Adsorbed layer on the rectangular lattice, with V₁, V₂, V₄ and W

The infinite rectangular lattice consists of the integer points (x, y), with metric R² = x² + 2y². Each site has an occupation n = 0 or 1, and H = Σ V nᵢnⱼ + Σ W nᵢnⱼnₖ, counting each pair once, with couplings labelled by symmetry class. The particles model adatoms on the hollow sites of an fcc(110) face, ignoring any lower symmetry of the substrate. W acts on every image of the right triangle (0,0), (1,0), (0,1) (4 per site).

class | R² | example | pairs per site
1 | 1 | (0,0) to (1,0) | 1
2 | 2 | (0,0) to (0,1) | 1
4 | 4 | (0,0) to (2,0) | 1

Bound the least energy per site E₀ at each coverage θ from 0 to 1, for (V₁, V₂, V₄, W) = (6, −3, 2, −1), (8, −4, 1, 1), (10, 1, 1, 2), (8, −1, 8, 1), (6, 3, 4, 1), (12, 1, 4, −2), (−3, 1, 1, 1), (3, −3, 1, 2), (8, 3, 4, −1) and (4, 3, 1, −1).

With spatial averages θ = ⟨n⟩, P = ⟨nᵢnⱼ⟩ and T = ⟨nᵢnⱼnₖ⟩, the energy per site is E = V₁P₁ + V₂P₂ + V₄P₄ + 4WT. An inequality that holds in every state of a small cluster can be averaged over all the cluster's symmetry images. That makes it a linear constraint on these moments in any configuration, periodic or not. Below, a, b, c, … are the values on a cluster's sites, in order, and brackets give the classes of their pairs. Coexisting domains of two structures attain the chord between their points (θ, E). Kanamori's method proves a chord to be E₀ by writing E minus the chord as a sum of nonnegative terms.

For (6, −3, 2, −1), E = 6P₁ − 3P₂ + 2P₄ − 4T. A search of periodic cells suggests these structures, with moments (θ, P₁, P₂, P₄, T):
I: the empty lattice; (0, 0, 0, 0, 0); E = 0
II: particles only where x ≡ 0 mod 3 (3-site cell); (1/3, 0, 1/3, 0, 0); E = −1
III: particles only where x ≡ 0, 1 mod 4 (4-site cell); (1/2, 1/4, 1/2, 0, 1/4); E = −1
IV: vacancies only where x ≡ 0 mod 3 (3-site cell); (2/3, 1/3, 2/3, 1/3, 1/3); E = −2/3
V: the full lattice; (1, 1, 1, 1, 1); E = 1

On the pair a (0,0), b (0,1) [in class 2], L₁ = ⟨b(1−a)⟩ = θ − P₂ ≥ 0.
On the right triangle a (0,0), b (1,0), c (0,1) [ab in class 1; abc in T], L₂ = ⟨ab(1−c)⟩ = P₁ − T ≥ 0.
Chord I–II is exact, as E + 3θ = 3L₁ + 4L₂ + 2P₁ + 2P₄ ≥ 0.
On (0,0), (1,0), (2,0) [ab, bc in class 1; ac in 4], the integer N = a+b+c has ⟨N⟩ = 3θ and ⟨N²⟩ = 3θ + 4P₁ + 2P₄, so (N−1)(N−2) ≥ 0 gives L₃ = 1 − 3θ + 2P₁ + P₄ ≥ 0.
Chord II–III is exact, as E + 1 = 3L₁ + 4L₂ + L₃ + P₄ ≥ 0.
On (0,0), (2,0) [in class 4], L₄ = ⟨(1−a)(1−b)⟩ = 1 − 2θ + P₄ ≥ 0.
Chord III–IV is exact, as E − (2θ − 2) = 3L₁ + 4L₂ + L₃ + L₄ ≥ 0.
On (0,0), (1,0) [in class 1], L₅ = ⟨(1−a)(1−b)⟩ = 1 − 2θ + P₁ ≥ 0.
Chord IV–V is exact, as E − (5θ − 4) = 3L₁ + 4L₂ + 2L₄ + 2L₅ ≥ 0.

So at chemical potential μ the ground state has θ = 1/3 for −3 < μ < 0, θ = 1/2 for 0 < μ < 2 and θ = 2/3 for 2 < μ < 5. A linear program at fixed θ also bounds E₀, starting from the range that the one-site moment leaves each term alone (Fréchet's inequalities). The table gives its bound at the θ of II, III and IV as larger clusters are admitted, and the worst gap there, relative to the 7/4 by which III beats a random arrangement with the same θ, which has E = 3/4.

θ | 1/3 | 1/2 | 2/3 | gap
each term alone (Fréchet) | −7/3 | −7/2 | −2 | 143%
plus L on ≤ 3 sites | −1 | −1 | −2/3 | 0

For (8, −4, 1, 1), E = 8P₁ − 4P₂ + P₄ + 4T. The candidates are:
I: θ = 0, E = 0
II: θ = 1/3, E = −4/3
VI: particles only where x ≡ 0 mod 2 (2-site cell); (1/2, 0, 1/2, 1/2, 0); E = −3/2
IV: θ = 2/3, E = 5/3
V: θ = 1, E = 9

Chord I–II is exact, as E + 4θ = 4L₁ + 8P₁ + P₄ + 4T ≥ 0.
Chord II–VI is exact, as E − (−θ − 1) = 4L₁ + L₃ + 6P₁ + 4T ≥ 0.
On (0,0), (1,0), (0,1) [ab in 1; ac in 2; abc in T], L₆ = ⟨a(1−b)(1−c)⟩ = θ − P₁ − P₂ + T ≥ 0.
Chord VI–IV is exact, as E − (19θ − 11) = L₃ + 10L₅ + 4L₆ ≥ 0.
Chord IV–V is exact, as E − (22θ − 13) = L₄ + 12L₅ + 4L₆ ≥ 0.
So θ = 1/3 for −4 < μ < −1, θ = 1/2 for −1 < μ < 19 and θ = 2/3 for 19 < μ < 22. At θ = 1/2 the linear program's bound, with Fréchet's inequalities always kept, drops from −3/2 to −2 without L₃. No other single L matters there.

For (10, 1, 1, 2), E = 10P₁ + P₂ + P₄ + 8T. The candidates are:
I: θ = 0, E = 0
VII: particles only where x − y ≡ 0 mod 3 (3-site cell); (1/3, 0, 0, 0, 0); E = 0
VIII: particles only where x + y ≡ 0 mod 2 (2-site cell); (1/2, 0, 0, 1/2, 0); E = 1/2
IX: vacancies only where x − y ≡ 0 mod 3 (3-site cell); (2/3, 1/3, 1/3, 1/3, 1/6); E = 16/3
X: vacancies only where x + 2y ≡ 0 mod 4 (4-site cell); (3/4, 1/2, 1/2, 1/2, 1/4); E = 8
V: θ = 1, E = 20

Chord I–VII is exact, as E = 10P₁ + P₂ + P₄ + 8T ≥ 0.
Chord VII–VIII is exact, as E − (3θ − 1) = L₃ + 8P₁ + P₂ + 8T ≥ 0.
On the sites of L₁, L₇ = ⟨(1−a)(1−b)⟩ = 1 − 2θ + P₂ ≥ 0.
On the rectangle a (0,0), b (1,0), c (0,1), d (1,1), add these lines, whose means follow the arrows:
  −(a + b + c + d) → −4θ
  abc + abd + acd + bcd → 4T
Over 2⁴ states the least sum is −2, so L₈ = 1 − 2θ + 2T ≥ 0.
Chord VIII–IX is exact, as E − (29θ − 14) = L₃ + 8L₅ + L₇ + 4L₈ ≥ 0.
Chord IX–X is exact, as E − (32θ − 16) = L₄ + 10L₅ + L₇ + 4L₈ ≥ 0.
Chord X–V is exact, as E − (48θ − 28) = L₄ + 18L₅ + 8L₆ + 9L₇ ≥ 0.
So θ = 1/3 for 0 < μ < 3, θ = 1/2 for 3 < μ < 29, θ = 2/3 for 29 < μ < 32 and θ = 3/4 for 32 < μ < 48. At θ = 1/2 the linear program's bound drops from 1/2 to 0 without L₃. No other single L matters there.

For (8, −1, 8, 1), E = 8P₁ − P₂ + 8P₄ + 4T. The candidates are:
I: θ = 0, E = 0
II: θ = 1/3, E = −1/3
XI: particles only where x + 2y ≡ 0, 1 mod 4 (4-site cell); (1/2, 1/4, 0, 0, 0); E = 2
IX: θ = 2/3, E = 17/3
X: θ = 3/4, E = 17/2
V: θ = 1, E = 19

Chord I–II is exact, as E + θ = L₁ + 8P₁ + 8P₄ + 4T ≥ 0.
On a (−1,0), b (0,0), c (1,0), d (0,1) [bd in 2; ac in 4; abd, bcd in T], L₉ = ⟨abcd + (1−a)(1−c)(1−d) + d(1−a)(1−b)(1−c)⟩ = 1 − 2θ − P₂ + P₄ + 2T ≥ 0.
Chord II–XI is exact, as E − (14θ − 5) = 4L₃ + L₉ + 3P₄ + 2T ≥ 0.
Chord XI–IX is exact, as E − (22θ − 9) = 4L₃ + 3L₄ + L₈ + L₉ ≥ 0.
Chord IX–X is exact, as E − (34θ − 17) = 7L₄ + 8L₅ + L₈ + L₉ ≥ 0.
Chord X–V is exact, as E − (42θ − 23) = 8L₄ + 12L₅ + 4L₆ + 3L₇ ≥ 0.
So θ = 1/3 for −1 < μ < 14, θ = 1/2 for 14 < μ < 22, θ = 2/3 for 22 < μ < 34 and θ = 3/4 for 34 < μ < 42. At θ = 1/2 the linear program's bound drops from 2 to 0 without L₃ and 7/4 without L₉. No other single L matters there.

For (6, 3, 4, 1), E = 6P₁ + 3P₂ + 4P₄ + 4T. The candidates are:
I: θ = 0, E = 0
VII: θ = 1/3, E = 0
XI: θ = 1/2, E = 3/2
IX: θ = 2/3, E = 5
X: θ = 3/4, E = 15/2
V: θ = 1, E = 17

Chord I–VII is exact, as E = 6P₁ + 3P₂ + 4P₄ + 4T ≥ 0.
Chord VII–XI is exact, as E − (9θ − 3) = 3L₃ + 3P₂ + P₄ + 4T ≥ 0.
Chord XI–IX is exact, as E − (21θ − 9) = 3L₃ + L₄ + 3L₇ + 2L₈ ≥ 0.
Chord IX–X is exact, as E − (30θ − 15) = 4L₄ + 6L₅ + 3L₇ + 2L₈ ≥ 0.
Chord X–V is exact, as E − (38θ − 21) = 4L₄ + 10L₅ + 4L₆ + 7L₇ ≥ 0.
So θ = 1/3 for 0 < μ < 9, θ = 1/2 for 9 < μ < 21, θ = 2/3 for 21 < μ < 30 and θ = 3/4 for 30 < μ < 38. At θ = 1/2 the linear program's bound drops from 3/2 to 0 without L₃. No other single L matters there.

For (12, 1, 4, −2), E = 12P₁ + P₂ + 4P₄ − 8T. The candidates are:
I: θ = 0, E = 0
VII: θ = 1/3, E = 0
III: θ = 1/2, E = 3/2
IV: θ = 2/3, E = 10/3
V: θ = 1, E = 9

Chord I–VII is exact, as E = 8L₂ + 4P₁ + P₂ + 4P₄ ≥ 0.
On a (−1,0), b (0,0), c (1,0), d (0,1) [ab, bc in 1; bd in 2; ac in 4; abd, bcd in T], L₁₀ = ⟨abc(1−d) + d(1−a)(1−c) + (1−a)(1−b)(1−c)(1−d)⟩ = 1 − 3θ + 2P₁ + P₂ + P₄ − 2T ≥ 0.
Chord VII–III is exact, as E − (9θ − 3) = 6L₂ + 2L₃ + L₁₀ + P₄ ≥ 0.
Chord III–IV is exact, as E − (11θ − 4) = 6L₂ + 2L₃ + L₄ + L₁₀ ≥ 0.
Chord IV–V is exact, as E − (17θ − 8) = 6L₂ + 3L₄ + 4L₅ + L₁₀ ≥ 0.
So θ = 1/3 for 0 < μ < 9, θ = 1/2 for 9 < μ < 11 and θ = 2/3 for 11 < μ < 17. At θ = 2/3 the linear program's bound drops from 10/3 to 3 without L₁₀. No other single L matters there.

For (−3, 1, 1, 1), E = −3P₁ + P₂ + P₄ + 4T. The candidates are:
I: θ = 0, E = 0
XII: particles only where y ≡ 0 mod 2 (2-site cell); (1/2, 1/2, 0, 1/2, 0); E = −1
XIII: vacancies only where x + 3y ≡ 0, 1 mod 6 (6-site cell); (2/3, 1/2, 1/3, 1/3, 1/6); E = −1/6
X: θ = 3/4, E = 1/2
V: θ = 1, E = 3

On the sites of L₃, (a−b+c)(a−b+c−1) ≥ 0 gives L₁₁ = θ − 2P₁ + P₄ ≥ 0.
Chord I–XII is exact, as E + 2θ = L₆ + L₁₁ + 2P₂ + 3T ≥ 0.
Chord XII–XIII is exact, as E − (5θ − 7/2) = L₆ + 2L₇ + (3/2)L₈ + L₁₁ ≥ 0.
Chord XIII–X is exact, as E − (8θ − 11/2) = L₄ + 3L₆ + 4L₇ + (1/2)L₈ ≥ 0.
Chord X–V is exact, as E − (10θ − 7) = L₄ + L₅ + 4L₆ + 5L₇ ≥ 0.
So θ = 1/2 for −2 < μ < 5, θ = 2/3 for 5 < μ < 8 and θ = 3/4 for 8 < μ < 10. At θ = 1/2 the linear program's bound drops from −1 to −3/2 without L₁₁. No other single L matters there.

For (3, −3, 1, 2), E = 3P₁ − 3P₂ + P₄ + 8T. The candidates are:
I: θ = 0, E = 0
II: θ = 1/3, E = −1
VI: θ = 1/2, E = −1
X: θ = 3/4, E = 5/2
V: θ = 1, E = 9

Chord I–II is exact, as E + 3θ = 3L₁ + 3P₁ + P₄ + 8T ≥ 0.
Chord II–VI is exact, as E + 1 = 3L₁ + L₃ + P₁ + 8T ≥ 0.
Chord VI–X is exact, as E − (14θ − 8) = 5L₅ + 2L₆ + 2L₈ + L₉ ≥ 0.
Chord X–V is exact, as E − (26θ − 17) = L₄ + 11L₅ + 8L₆ + 5L₇ ≥ 0.
So θ = 1/3 for −3 < μ < 0, θ = 1/2 for 0 < μ < 14 and θ = 3/4 for 14 < μ < 26.

For (8, 3, 4, −1), E = 8P₁ + 3P₂ + 4P₄ − 4T. The candidates are:
I: θ = 0, E = 0
VII: θ = 1/3, E = 0
VIII: θ = 1/2, E = 2
IX: θ = 2/3, E = 13/3
V: θ = 1, E = 11

Chord I–VII is exact, as E = 4L₂ + 4P₁ + 3P₂ + 4P₄ ≥ 0.
Chord VII–VIII is exact, as E − (12θ − 4) = 2L₃ + 2L₁₀ + P₂ ≥ 0.
Chord VIII–IX is exact, as E − (14θ − 5) = 2L₃ + L₇ + 2L₁₀ ≥ 0.
Chord IX–V is exact, as E − (20θ − 9) = 2L₄ + 4L₅ + L₇ + 2L₁₀ ≥ 0.
So θ = 1/3 for 0 < μ < 12, θ = 1/2 for 12 < μ < 14 and θ = 2/3 for 14 < μ < 20.

For (4, 3, 1, −1), E = 4P₁ + 3P₂ + P₄ − 4T. The candidates are:
I: θ = 0, E = 0
VII: θ = 1/3, E = 0
VIII: θ = 1/2, E = 1/2
V: θ = 1, E = 4

Chord I–VII is exact, as E = 4L₂ + 3P₂ + P₄ ≥ 0.
Chord VII–VIII is exact, as E − (3θ − 1) = 2L₂ + L₁₀ + 2P₂ ≥ 0.
Chord VIII–V is exact, as E − (7θ − 3) = 2L₂ + 2L₇ + L₁₀ ≥ 0.
So θ = 1/3 for 0 < μ < 3 and θ = 1/2 for 3 < μ < 7. At θ = 1/2 the linear program's bound drops from 1/2 to 0 without L₁₀. No other single L matters there.

The searches whose results were kept took 0.8 s.